The lowest σ level of charges 10 and −1 at R = 0.068, by local energies

In atomic units and in the 3D continuum, one electron has h = −∇²/2 − 10/r₁ + 1/r₂, with the two centres fixed 0.068 apart. Bound its lowest energy E.

Final and intermediate bounds are rounded outwards (lower ones down, upper ones up), with their coefficients and those of P rounded in the safe direction. Gaps come from the printed bounds.

1. One centre. Dropping 1/r₂ leaves an atom: E ≥ −10²/2 = −50.

2. Separation. Put ξ = (r₁ + r₂)/0.068, η = (r₂ − r₁)/0.068, x = (1 − η)/2 and ψ = (ξ + c)^σ·e^(βη − pξ)P(x), with σ = 0.612/(2p) − 1. Then hψ/ψ + 2p²/0.068² = (GP/P − f)/(2r₁r₂), where y = 1/(ξ + c),
f = σ[2pc + σ + 1 − 2(p(c² − 1) + cσ)y + (σ − 1)(c² − 1)y²] and GP = x(1 − x)(4(p² − β²)P + 4βP′ − P″) + (1 − 2x)((2β − 0.748)P − P′).
By Barta's inequality, P > 0 and GP ≥ P·max f prove that h is at least −2p²/R², with R the distance between the centres. P comes from the power series, and a polynomial is nonnegative on [0, 1] if its coefficients' running sums are.
At p = 0.317, σ = 0.612/0.634 − 1 ≈ −0.034700, and c = 1 gives f ≤ −0.0554 − 0.0024y ≤ −0.0554 for 0 < y ≤ 1/2.
With β = 0.35, P = 1 has GP + 0.0554P = 0.0074 + 0.007956x + 0.088044x², with running sums 0.0074, 0.015356, 0.1034.
So E ≥ −2·0.317²/0.068² ≥ −43.4642.
At p = 0.3126, σ = 0.612/0.6252 − 1 ≈ −0.021113, and c = 1.02 gives f ≤ −0.03413 − 0.00037y + 0.00088y² ≤ −0.03409 for 0 < y ≤ 1/2.02.
With β = 0.275, P = 1 − 0.164x has GP + 0.03409P = 0.00009 + 0.00285628x + 0.01258745344x² + 0.01449350656x³, with running sums 0.00009, 0.00294628, 0.01553373344, 0.03002724.
So E ≥ −2·0.3126²/0.068² ≥ −42.2659.
At p = 0.3114, σ = 0.612/0.6228 − 1 ≈ −0.017341, and c = 1.02 gives f ≤ −0.02805 − 0.00017y + 0.00072y² ≤ −0.02795 for 0 < y ≤ 1/2.02.
With β = 0.2, P = 1 − 0.3201x + 0.0325x² − 0.0035x³ has GP + 0.02795P = 0.00005 + 0.000047845x + 0.000564598216x² + 0.001690606584x³ − 0.00223967424x⁴ + 0.00079757944x⁵, with running sums 0.00005, 0.000097845, 0.000662443216, 0.0023530498, 0.00011337556, 0.000910955.
So E ≥ −2·0.3114²/0.068² ≥ −41.9421.

3. A trial state. Take e^(−0.315ξ)Y with Y = 1 + 0.38η + 0.06η². The volume element is (ξ² − η²)dξ dη. So for charges Z₁ and Z₂ and a decay rate w in ξ, ⟨h⟩ = 2⟨w²(ξ² − 1) + (1 − η²)Y′²/Y² − R(Z₁ + Z₂)ξ − R(Z₁ − Z₂)η⟩/(R²⟨ξ² − η²⟩), with separate averages over ξ and η. The weight e^(−0.63ξ) on ξ > 1 gives ⟨ξ⟩ = 163/63 and ⟨ξ²⟩ = 36569/3969. Also
Y² = 1 + 0.76η + 0.2644η² + 0.0456η³ + 0.0036η⁴ and (1 − η²)Y′² = 0.1444 + 0.0912η − 0.13η² − 0.0912η³ − 0.0144η⁴.
The weight Y² has mean 10208/9375 on |η| < 1, and gives ⟨η⟩ = 4921/20416, ⟨η²⟩ = 25379/71456 and ⟨(1 − η²)Y′²/Y²⟩ = 1841/20416. So
⟨h⟩ ≈ 2(0.315²·8.213656 + 0.09017437 − 0.612·2.587302 − 0.748·0.2410364)/(0.068²(9.213656 − 0.3551696)), and ⟨h⟩ ≤ −41.9196.

Result: −41.9421 ≤ E ≤ −41.9196. Relative to the trial state's total binding, 41.9196, the gaps are 19.3% (one centre), 3.7% (P of degree 0), 0.83% (P of degree 1) and 0.054% (P of degree 3). Numerical separation gives −41.9220 (uncertified), 0.0201 above the lower bound and 0.0024 below the upper. At p = 0.3114, the best functions of ξ and η would have max f ≈ −0.028033 and min GP/P ≈ −0.027623 (uncertified), where the proof has −0.02795 for both.
With the centres' own energy −10/0.068, the total lies between −189.0010 and −188.9784, at least 138.9784 below the separated limit −50.

Second case. One electron has h = −∇²/2 − 10/r₁ + 1/r₂, with the two centres fixed 0.12 apart.

1. One centre. As in the last case.

2. Separation. Put ξ = (r₁ + r₂)/0.12, η = (r₂ − r₁)/0.12, x = (1 − η)/2 and ψ = (ξ + c)^σ·e^(βη − pξ)P(x), with σ = 1.08/(2p) − 1. Then hψ/ψ + 2p²/0.12² = (GP/P − f)/(2r₁r₂), where y = 1/(ξ + c),
f = σ[2pc + σ + 1 − 2(p(c² − 1) + cσ)y + (σ − 1)(c² − 1)y²] and GP = x(1 − x)(4(p² − β²)P + 4βP′ − P″) + (1 − 2x)((2β − 1.32)P − P′).
At p = 0.574, σ = 1.08/1.148 − 1 ≈ −0.059233, and c = 1.04 gives f ≤ −0.1264 − 0.0017y + 0.0052y² ≤ −0.1259 for 0 < y ≤ 1/2.04.
With β = 0.6, P = 1 has GP + 0.1259P = 0.0059 + 0.117904x + 0.122096x², with running sums 0.0059, 0.123804, 0.2459.
So E ≥ −2·0.574²/0.12² ≥ −45.7606.
At p = 0.562, σ = 1.08/1.124 − 1 ≈ −0.039146, and c = 1.02 gives f ≤ −0.0824 − 0.0013y + 0.0017y² ≤ −0.0824 for 0 < y ≤ 1/2.02.
With β = 0.5, P = 1 − 0.24x has GP + 0.0824P = 0.0024 + 0.0004x − 0.00018624x² + 0.06321024x³, with running sums 0.0024, 0.0028, 0.00261376, 0.065824.
So E ≥ −2·0.562²/0.12² ≥ −43.8673.
At p = 0.5599, σ = 1.08/1.1198 − 1 ≈ −0.035542, and c = 1.02 gives f ≤ −0.07487 − 0.00096y + 0.00149y² ≤ −0.07487 for 0 < y ≤ 1/2.02.
With β = 0.4, P = 1 − 0.4452x + 0.0623x² − 0.0103x³ has GP + 0.07487P = 0.00007 + 0.000203916x + 0.000156912792x² + 0.0085574993x³ − 0.005844918104x⁴ + 0.006323706012x⁵, with running sums 0.00007, 0.000273916, 0.000430828792, 0.008988328092, 0.003143409988, 0.009467116.
So E ≥ −2·0.5599²/0.12² ≥ −43.5401.

3. A trial state. Take e^(−0.57ξ)Y with Y = 1 + 0.67η + 0.2η². The weight e^(−1.14ξ) on ξ > 1 gives ⟨ξ⟩ = 107/57 and ⟨ξ²⟩ = 13949/3249. Also
Y² = 1 + 1.34η + 0.8489η² + 0.268η³ + 0.04η⁴ and (1 − η²)Y′² = 0.4489 + 0.536η − 0.2889η² − 0.536η³ − 0.16η⁴.
The weight Y² has mean 38729/30000 on |η| < 1, and gives ⟨η⟩ = 15008/38729, ⟨η²⟩ ≈ 0.3941447 and ⟨(1 − η²)Y′²/Y²⟩ = 9618/38729. So
⟨h⟩ ≈ 2(0.57²·3.293321 + 0.2483410 − 1.08·1.877193 − 1.32·0.3875132)/(0.12²(4.293321 − 0.3941447)), and ⟨h⟩ ≤ −43.4758.

Result: −43.5401 ≤ E ≤ −43.4758. Relative to the trial state's total binding, 43.4758, the gaps are 15.0% (one centre), 5.3% (P of degree 0), 0.90% (P of degree 1) and 0.15% (P of degree 3). Numerical separation gives −43.4888 (uncertified). At p = 0.5599, the best functions of ξ and η would have max f ≈ −0.075019 and min GP/P ≈ −0.073581 (uncertified), where the proof has −0.07487 for both.
With the centres' own energy −10/0.12, the total lies between −126.8735 and −126.8091, at least 76.8091 below the separated limit −50.

Third case. One electron has h = −∇²/2 − 10/r₁ + 1/r₂, with the two centres fixed 0.19 apart.

1. One centre. As in the last case.

2. Separation. Put ξ = (r₁ + r₂)/0.19, η = (r₂ − r₁)/0.19, x = (1 − η)/2 and ψ = (ξ + c)^σ·e^(βη − pξ)P(x), with σ = 1.71/(2p) − 1. Then hψ/ψ + 2p²/0.19² = (GP/P − f)/(2r₁r₂), where y = 1/(ξ + c),
f = σ[2pc + σ + 1 − 2(p(c² − 1) + cσ)y + (σ − 1)(c² − 1)y²] and GP = x(1 − x)(4(p² − β²)P + 4βP′ − P″) + (1 − 2x)((2β − 2.09)P − P′).
At p = 0.914, σ = 1.71/1.828 − 1 ≈ −0.064551, and c = 1.03 gives f ≤ −0.1819 − 0.0013y + 0.0042y² ≤ −0.1815 for 0 < y ≤ 1/2.03.
With β = 1, P = 1 + 0.09x has GP + 0.1815P = 0.0015 + 0.069819x + 0.25535856x² + 0.05925744x³, with running sums 0.0015, 0.071319, 0.32667756, 0.385935.
So E ≥ −2·0.914²/0.19² ≥ −46.2824.
At p = 0.907, σ = 1.71/1.814 − 1 ≈ −0.057332, and c = 1.02 gives f ≤ −0.1601 − 0.0025y + 0.0025y² ≤ −0.1601 for 0 < y ≤ 1/2.02.
With β = 0.8, P = 1 − 0.33x + 0.02x² has GP + 0.1601P = 0.0001 + 0.023463x + 0.00230932x² + 0.1473086x³ − 0.01461192x⁴, with running sums 0.0001, 0.023563, 0.02587232, 0.17318092, 0.158569.
So E ≥ −2·0.907²/0.19² ≥ −45.5762.
At p = 0.9032, σ = 1.71/1.8064 − 1 ≈ −0.053366, and c = 1.023 gives f ≤ −0.14913 − 0.00134y + 0.00262y² ≤ −0.14913 for 0 < y ≤ 1/2.023.
With β = 0.7, P = 1 − 0.5409x + 0.0948x² − 0.0213x³ has GP + 0.14913P = 0.00003 + 0.000117543x + 0.000266072736x² + 0.005313097272x³ − 0.001761699456x⁴ + 0.027755624448x⁵, with running sums 0.00003, 0.000147543, 0.000413615736, 0.005726713008, 0.003965013552, 0.031720638.
So E ≥ −2·0.9032²/0.19² ≥ −45.1951.

3. A trial state. Take e^(−0.92ξ)Y with Y = 1 + 1.1η + 0.5η². The weight e^(−1.84ξ) on ξ > 1 gives ⟨ξ⟩ = 71/46 and ⟨ξ²⟩ = 2833/1058. Also
Y² = 1 + 2.2η + 2.21η² + 1.1η³ + 0.25η⁴ and (1 − η²)Y′² = 1.21 + 2.2η − 0.21η² − 2.2η³ − η⁴.
The weight Y² has mean 134/75 on |η| < 1, and gives ⟨η⟩ = 143/268, ⟨η²⟩ = 2129/4690 and ⟨(1 − η²)Y′²/Y²⟩ = 141/268. So
⟨h⟩ ≈ 2(0.92²·1.677694 + 0.5261194 − 1.71·1.543478 − 2.09·0.5335821)/(0.19²(2.677694 − 0.4539446)), and ⟨h⟩ ≤ −45.0541.

Result: −45.1951 ≤ E ≤ −45.0541. Relative to the trial state's total binding, 45.0541, the gaps are 11.0% (one centre), 2.7% (P of degree 1), 1.2% (P of degree 2) and 0.31% (P of degree 3). Numerical separation gives −45.1538 (uncertified). At p = 0.9032, the best functions of ξ and η would have max f ≈ −0.149239 and min GP/P ≈ −0.147590 (uncertified), where the proof has −0.14913 for both.
With the centres' own energy −10/0.19, the total lies between −97.8267 and −97.6856, at least 47.6856 below the separated limit −50.